Free energy of the spin-1 Ising antiferromagnet in a field on the square lattice

The infinite square lattice has a site at each integer (x,y). Bonds join sites that differ by (1,0) or (0,1). Each site has a spin σ = +1, 0 or −1. The Boltzmann weight has a factor (2/5)^(σᵢσⱼ) for each bond and (4/3)^σᵢ for each site. Bound κ = lim Z^(1/N), where Z sums these weights on a rectangle of N sites with free boundaries. The free energy per site is −kT ln κ.

Bounds are rounded outwards (lower ones down, upper ones up), and the gaps between them come from the printed numbers.

Let λₙ and μₙ be the growth factors of Z per row on an open strip and on a cylinder, with rows of n sites. Building Z column by column instead uses a matrix S that is symmetric, because the weights are mirror symmetric. Rayleigh's principle for S, with half of a strip as trial vector, gives κ^(n−m) ≥ λₙ/λₘ for odd m < n, and tr Sⁿ gives κⁿ ≤ μₙ for even n (Calkin–Wilf).

Each growth factor is the top eigenvalue of a transfer matrix T. Rows equivalent under spatial symmetry form one class. Entry (i, j) sums the weights of all rows of class j that can follow one of class i.

Strip of 1, on +, 0, −: 120T = [64 120 225; 160 120 90; 400 120 36] maps (13, 11, 16) to (5752, 4840, 7096), so 4840/11 ≤ 120λ₁ ≤ 7096/16. Numerically, λ₁ ≈ 3.6857.
Strip of 2, on ++, +0, +−, 00, 0−, −−: 36000T = [4096 38400 180000 36000 135000 50625; 10240 67200 261000 36000 94500 20250; 25600 139200 576900 36000 78300 8100; 25600 96000 180000 36000 54000 8100; 64000 168000 261000 36000 37800 3240; 160000 240000 180000 36000 21600 1296] maps (11, 13, 25, 10, 14, 14) to (8003006, 9477740, 18083300, 7259000, 10347560, 10060544), so 10060544/14 ≤ 36000λ₂ ≤ 10347560/14. Numerically, λ₂ ≈ 20.145.

Each eigenvalue lies between a Rayleigh quotient and the largest ratio (Tv)ᵢ/vᵢ of a positive vector (Collatz–Wielandt), and what follows uses those enclosures unrounded, or the exact values. The table takes the best m, and gives the least gap so far in ln κ over the estimated entropy, Δ ≈ 0.15 per site.
n | m | κ ≥ | κ ≤ | gap/Δ | time
2 | 1 | 5.4657 | 6.5931 | 125% | <0.01 s
3 | 1 | 5.7696 | – | 89% | <0.01 s
4 | 3 | 6.3143 | 6.4441 | 14% | <0.01 s
5 | 3 | 6.3547 | – | 9.3% | <0.01 s
6 | 5 | 6.4238 | 6.4390 | 1.6% | <0.01 s
7 | 5 | 6.4287 | – | 1.1% | <0.01 s
8 | 7 | 6.4369 | 6.4387 | 0.19% | 0.1 s
9 | 7 | 6.4374 | – | 0.13% | 0.09 s
10 | 9 | 6.43842 | 6.43863 | 0.022% | 1 s
11 | 9 | 6.43849 | – | 0.014% | 0.9 s
12 | 11 | 6.438600 | 6.438623 | 0.0024% | 14 s

Parity matters here: μ₃^(1/3) = 4.473 is below κ.

Altogether 1.8623111 ≤ ln κ ≤ 1.8623147. With all weights raised to the powers 1 ∓ 0.005, μ₁₂ gives κ ≤ 6.383644 and κ ≤ 6.494155. As ln κ is convex in that power, chords to κ ≥ 6.438600 bound its slope, the mean log weight per site: 1.7144 ≤ ⟨ln w⟩ ≤ 1.7183. So the entropy has 0.1440 ≤ ln κ − ⟨ln w⟩ ≤ 0.1480.